Rotating before bounding: the Majorana–Hubbard model on a tree of six sites

The γᵢ are Hermitian, with γᵢγⱼ + γⱼγᵢ = 2δᵢⱼ, and act on 8 states, of both fermion parities. A string is a Hermitian product such as iγ₁γ₂, and squares to 1. Enclose the lowest eigenvalue E₀ of
  (a) H = −2iγ₁γ₂ − 2iγ₂γ₃ − 2iγ₃γ₄ − 2iγ₄γ₅ − 2iγ₄γ₆ + γ₂γ₃γ₄γ₅
  (b) H = −iγ₁γ₂ + 3iγ₂γ₃ − iγ₃γ₄ − iγ₄γ₅ − iγ₄γ₆ − 2γ₂γ₃γ₄γ₆
  (c) H = 3iγ₁γ₂ + 3iγ₂γ₃ + 2iγ₃γ₄ + iγ₄γ₅ + iγ₄γ₆ + 2γ₁γ₂γ₃γ₄

Bounds, including intermediate ones, are rounded outwards (lower ones down, upper ones up). Percentages come from the rounded numbers as printed.

(a) A sum Σ aP of mutually anticommuting strings squares to Σ a², so it is at least −√(Σ a²). Splitting the terms into such groups,
  −2iγ₁γ₂ − 2iγ₂γ₃ ≥ −√(4 + 4) = −2√2
  −2iγ₃γ₄ − 2iγ₄γ₅ − 2iγ₄γ₆ ≥ −√(4 + 4 + 4) = −2√3
  γ₂γ₃γ₄γ₅ ≥ −1
and E₀ ≥ −1 − 2√2 − 2√3 ≥ −7.2926.

A unitary U = exp(iθG/2) keeps the spectrum but changes this bound, so G and θ can be chosen to improve it. A string P that anticommutes with G becomes U†PU = cP + i·sPG, where c = cos θ and s = sin θ. G = γ₂γ₃γ₅γ₆ with c = 0.96, s = 0.28 sends
  −2iγ₁γ₂ → −(48i/25)γ₁γ₂ + 0.56γ₁γ₃γ₅γ₆, −2iγ₃γ₄ → −(48i/25)γ₃γ₄ − 0.56γ₂γ₄γ₅γ₆, −2iγ₄γ₅ → −(48i/25)γ₄γ₅ + 0.56γ₂γ₃γ₄γ₆, −2iγ₄γ₆ → −(48i/25)γ₄γ₆ − 0.56γ₂γ₃γ₄γ₅, γ₂γ₃γ₄γ₅ → 0.96γ₂γ₃γ₄γ₅ − (7i/25)γ₄γ₆
and gives H′ = −(48i/25)γ₁γ₂ + 0.56γ₁γ₃γ₅γ₆ − 2iγ₂γ₃ − (48i/25)γ₃γ₄ − 0.56γ₂γ₄γ₅γ₆ − (48i/25)γ₄γ₅ + 0.56γ₂γ₃γ₄γ₆ − (11i/5)γ₄γ₆ + 0.4γ₂γ₃γ₄γ₅.

Grouping again,
  −(48i/25)γ₁γ₂ − 2iγ₂γ₃ − 0.56γ₂γ₄γ₅γ₆ ≥ −2.829
  −(48i/25)γ₃γ₄ − (48i/25)γ₄γ₅ − (11i/5)γ₄γ₆ + 0.56γ₁γ₃γ₅γ₆ ≥ −3.54
  0.4γ₂γ₃γ₄γ₅ + 0.56γ₂γ₃γ₄γ₆ ≥ −0.689
so E₀ ≥ −7.058.

For an upper bound, use the original H and start from the uniform mixture with iγ₂γ₃ = iγ₄γ₅ = 1. Apply U in turn for
  G = iγ₁γ₃, c₁ = 4/5, s₁ = 3/5
  G = iγ₅γ₆, c₂ = 4/5, s₂ = 3/5
  G = iγ₃γ₅, c₃ = 15/17, s₃ = 8/17
Only products of the fixed strings have nonzero means in the starting state, so ⟨iγ₁γ₂⟩ = s₁ = 3/5, ⟨iγ₂γ₃⟩ = c₁c₃ = 12/17, ⟨iγ₃γ₄⟩ = c₂s₃ = 32/85, ⟨iγ₄γ₅⟩ = c₂c₃ = 12/17, ⟨iγ₄γ₆⟩ = s₂ = 3/5, ⟨γ₂γ₃γ₄γ₅⟩ = −c₁c₂ = −16/25. This gives ⟨H⟩ = −2·(3/5) − 2·(12/17) − 2·(32/85) − 2·(12/17) − 2·(3/5) − 16/25 = −2812/425 ≤ −6.6164.

Hence −7.058 ≤ E₀ ≤ −6.6164, a gap of 6.7% of the trial energy's depth below the spectrum's mean (at 0). Numerically (uncertified) E₀ ≈ −6.7190, so the lower bound has 77% of the slack.

(b) Grouping the terms,
  −iγ₁γ₂ + 3iγ₂γ₃ ≥ −√(1 + 9) = −√10
  −iγ₃γ₄ − iγ₄γ₆ ≥ −√(1 + 1) = −√2
  −iγ₄γ₅ − 2γ₂γ₃γ₄γ₆ ≥ −√(1 + 4) = −√5
and E₀ ≥ −√2 − √5 − √10 ≥ −6.8126.

G = iγ₂γ₄ with c = 0.96, s = 0.28 sends
  −iγ₁γ₂ → −(24i/25)γ₁γ₂ + (7i/25)γ₁γ₄, 3iγ₂γ₃ → (72i/25)γ₂γ₃ + (21i/25)γ₃γ₄, −iγ₃γ₄ → −(24i/25)γ₃γ₄ + (7i/25)γ₂γ₃, −iγ₄γ₅ → −(24i/25)γ₄γ₅ − (7i/25)γ₂γ₅, −iγ₄γ₆ → −(24i/25)γ₄γ₆ − (7i/25)γ₂γ₆
and gives H′ = −(24i/25)γ₁γ₂ + (7i/25)γ₁γ₄ + (79i/25)γ₂γ₃ − (3i/25)γ₃γ₄ − (24i/25)γ₄γ₅ − (7i/25)γ₂γ₅ − (24i/25)γ₄γ₆ − (7i/25)γ₂γ₆ − 2γ₂γ₃γ₄γ₆.

Grouping again,
  −(24i/25)γ₁γ₂ + (79i/25)γ₂γ₃ − (7i/25)γ₂γ₅ − (7i/25)γ₂γ₆ ≥ −3.327
  (7i/25)γ₁γ₄ − (24i/25)γ₄γ₅ − 2γ₂γ₃γ₄γ₆ ≥ −2.237
  −(3i/25)γ₃γ₄ − (24i/25)γ₄γ₆ ≥ −0.968
so E₀ ≥ −6.532.

For an upper bound, use the original H and start from the uniform mixture with iγ₂γ₃ = −1, iγ₄γ₆ = 1. Apply U in turn for
  G = γ₂γ₃γ₅γ₆, c₁ = 24/25, s₁ = −7/25
  G = iγ₂γ₄, c₂ = 40/41, s₂ = 9/41
  G = iγ₁γ₃, c₃ = 40/41, s₃ = −9/41
Then ⟨iγ₁γ₂⟩ = −c₂s₃ = 360/1681, ⟨iγ₂γ₃⟩ = −c₂c₃ = −1600/1681, ⟨iγ₃γ₄⟩ = s₂c₃ = 360/1681, ⟨iγ₄γ₅⟩ = −s₁c₂ = 56/205, ⟨iγ₄γ₆⟩ = c₁c₂ = 192/205, ⟨γ₂γ₃γ₄γ₆⟩ = c₁c₃ = 192/205. This gives ⟨H⟩ = −360/1681 + 3·(−1600/1681) − 360/1681 − 56/205 − 192/205 − 2·(192/205) ≤ −6.3666.

Hence −6.532 ≤ E₀ ≤ −6.3666, a gap of 2.6% of the trial energy's depth below the spectrum's mean (at 0). Numerically E₀ ≈ −6.3878, so the lower bound has 87% of the slack.

(c) Grouping the terms,
  3iγ₁γ₂ + 3iγ₂γ₃ ≥ −√(9 + 9) = −3√2
  2γ₁γ₂γ₃γ₄ + iγ₄γ₅ + iγ₄γ₆ ≥ −√(4 + 1 + 1) = −√6
  2iγ₃γ₄ ≥ −2
and E₀ ≥ −2 − 3√2 − √6 ≥ −8.6922.

G = iγ₁γ₃ with c = 0.6, s = −0.8 sends
  3iγ₁γ₂ → (9i/5)γ₁γ₂ − (12i/5)γ₂γ₃, 3iγ₂γ₃ → (9i/5)γ₂γ₃ + (12i/5)γ₁γ₂, 2iγ₃γ₄ → (6i/5)γ₃γ₄ − (8i/5)γ₁γ₄
and gives H′ = (21i/5)γ₁γ₂ − (3i/5)γ₂γ₃ + (6i/5)γ₃γ₄ − (8i/5)γ₁γ₄ + iγ₄γ₅ + iγ₄γ₆ + 2γ₁γ₂γ₃γ₄.

Grouping again,
  (21i/5)γ₁γ₂ − (8i/5)γ₁γ₄ ≥ −4.495
  −(3i/5)γ₂γ₃ + (6i/5)γ₃γ₄ ≥ −1.342
  2γ₁γ₂γ₃γ₄ + iγ₄γ₅ + iγ₄γ₆ ≥ −2.45
so E₀ ≥ −8.287.

For an upper bound, use the original H and start from the uniform mixture with iγ₁γ₂ = iγ₃γ₄ = −1. Apply U in turn for
  G = iγ₁γ₃, c₁ = 15/17, s₁ = −8/17
  G = γ₁γ₂γ₃γ₆, c₂ = 24/25, s₂ = −7/25
  G = γ₁γ₂γ₃γ₅, c₃ = 24/25, s₃ = −7/25
Then ⟨iγ₁γ₂⟩ = −c₁ = −15/17, ⟨iγ₂γ₃⟩ = s₁ = −8/17, ⟨iγ₃γ₄⟩ = −c₁c₂c₃ = −1728/2125, ⟨iγ₄γ₅⟩ = c₂s₃ = −168/625, ⟨iγ₄γ₆⟩ = s₂ = −7/25, ⟨γ₁γ₂γ₃γ₄⟩ = −c₂c₃ = −576/625. This gives ⟨H⟩ = 3·(−15/17) + 3·(−8/17) + 2·(−1728/2125) − 168/625 − 7/25 + 2·(−576/625) ≤ −8.0771.

Hence −8.287 ≤ E₀ ≤ −8.0771, a gap of 2.6% of the trial energy's depth below the spectrum's mean (at 0). Numerically E₀ ≈ −8.1027, so the lower bound has 88% of the slack.